A one-dimensional cluster A₂BC with contact forces

The real line holds two bosons A of mass 5, one particle B of mass 1 and a fixed centre C. H = Σpᵢ²/2mᵢ + Σgᵢⱼδ(xᵢ − xⱼ) over six pairs (ħ = 1), where g(AA) = −1, g(AB) = −2, g(AC) = −1 and g(BC) = 2. Is A₂BC stable, and where is the bottom E of its spectrum?

Decimal bounds, including those on the margin of stability, are rounded outwards (lower ones down, upper ones up). Percentages come from the printed bounds.

A pair of reduced mass μ has the cusp exp(−κ|x|), with κ = −μg: κ(AA) = 1 × 5/2 = 5/2, κ(AB) = 2 × 5/6 = 5/3, κ(AC) = 1 × 5 = 5 and κ(BC) = −2 × 1 = −2. So A₂ is bound at −½ × 5/2 × 1 = −5/4, AB is bound at −½ × 5/3 × 2 = −5/3 and AC is bound at −½ × 5 × 1 = −5/2.

Share each particle's kinetic energy equally among its attractive pairs (three for A, two for B), which then have reduced masses μ(AA) = 15/2, μ(AB) = 30/17 and μ(AC) = 15. Dropping the BC repulsion leaves E ≥ −Σμg²/2 = −1755/68 ≥ −25.8089.

Barta: E is at least the least Hψ/ψ of any positive ψ. The product ψ of the six cusps cancels every δ, and decays in each gap at the rate a = Σκ of the pairs spanning it. With vᵢ = −∂ᵢ ln ψ/mᵢ, the six orderings up to reflection have
ordering | a | v | Hψ/ψ = −Σ½mv² | probability, rounded to sum to 1
AABC | 55/6, 40/3, 8 | −11/6, −5/6, 16/3, 0 | −605/72 − 125/72 − 128/9 = −877/36 | 0.0290
AACB | 55/6, 40/3, 4/3 | −11/6, −5/6, 0, 4/3 | −605/72 − 125/72 − 8/9 = −397/36 | 0.1742
ABAC | 55/6, 43/6, 8 | −11/6, 2, −1/6, 0 | −605/72 − 2 − 5/72 = −377/36 | 0.0540
ABCA | 55/6, 43/6, 55/6 | −11/6, 2, 0, 11/6 | −605/72 − 2 − 605/72 = −677/36 | 0.0472
ACAB | 55/6, 43/6, 4/3 | −11/6, 0, 7/6, 4/3 | −605/72 − 245/72 − 8/9 = −457/36 | 0.3242
BAAC | 4/3, 43/6, 8 | −4/3, −7/6, −1/6, 0 | −8/9 − 245/72 − 5/72 = −157/36 | 0.3714
The least value, in AABC, proves E ≥ −877/36 ≥ −24.3612. The probabilities go as 1/Πa, and averaging with their unrounded values gives E ≤ −9.8157.

The v need not be a gradient. Squaring ∂ᵢ + mᵢvᵢ proves E ≥ −max Σ½mv² whenever the separation speeds of two neighbours, before and after their exchange, add up to at least −2g: 2 for AA, 4 for AB, 2 for AC and −4 for BC. The centre C keeps v = 0. The optimum rounds to this, with v reversed and negated in mirror images.
ordering | v | Σ½mv²
AABC | −0.95, 0.05, 4.26, 0 | 11.3363
AACB | −1.92, −0.92, 0, 0.26 | 11.3658
ABAC | −2.09, −0.21, −0.42, 0 | 11.3833
ABCA | −1.11, 2, 0, 1.58 | 11.32125
ACAB | −1.61, 0, 1.08, 1.97 | 11.3367
BAAC | −3.51, −1.39, −0.39, 0 | 11.37055
In ACAB, for instance, AC has 1.61 + 0.39 = 2 with CAAB, CA has 1.08 + 0.92 = 2 with AACB and AB has 0.89 + 3.11 = 4 with ACBA. Hence E ≥ −11.3833.

For an upper bound, let the rate in a gap depend freely on the two groups that it separates: a = 8.6 for A–ABC, 2 for B–A₂C, 9.6 for C–A₂B, 13.2 for A₂–BC and 7.7 for AB–AC.
ordering | probability, rounded to sum to 1 | v | Σ½mv² | contacts Σga
AABC | 0.0399 | −1.72, −0.92, 3.6, 0 | 15.99 | −8.6 − 26.4 + 19.2 = −15.8
AACB | 0.1918 | −1.72, −0.92, 0, 2 | 11.51 | −8.6 − 13.2 + 4 = −17.8
ABAC | 0.0685 | −1.72, 0.9, −0.38, 0 | 8.162 | −17.2 − 15.4 − 9.6 = −42.2
ABCA | 0.0765 | −1.72, 0.9, 0, 1.72 | 15.20 | −17.2 + 15.4 − 8.6 = −10.4
ACAB | 0.3288 | −1.72, 0, 1.14, 2 | 12.65 | −8.6 − 7.7 − 4 = −20.3
BAAC | 0.2945 | −2, −1.14, −0.38, 0 | 5.610 | −4 − 7.7 − 9.6 = −21.3
The unrounded entries give E ≤ −10.3008, and sums of 3, 8 and 24 such functions, with identical particles told apart and then symmetrized, give −10.4138, −10.5069 and −10.5342 (1.5 s).

Against E ≤ −10.5342, relative gaps are 145% for shared kinetic energy, 131% for Barta and 7.7% for the unrounded v, whose bound is −11.3495 (70 ms). Dropping the BC repulsion lowers that to −14.328. Uncertified, the optimum's multipliers (and the trial state) give probability 0.307 (0.350) to ACAB, 0.200 (0.248) to BAAC and 0.160 (0.216) to AACB, the trial state's three likeliest orderings, while ⟨δ⟩ is 4.37 (4.35) for AA, 2.02 (1.78) for AB, 5.60 (6.06) for AC and 0.47 (1.27) for BC.

The same bound on the fragments gives thresholds of at least −8.4500 for B + A₂C, at least −6.4064 for C + A₂B, −25/6 for AB + AC, at least −3.5030 for A + ABC and −5/4 for A₂ + BC. So A₂BC is stable, by at least 2.0842, or about 20% of |E|.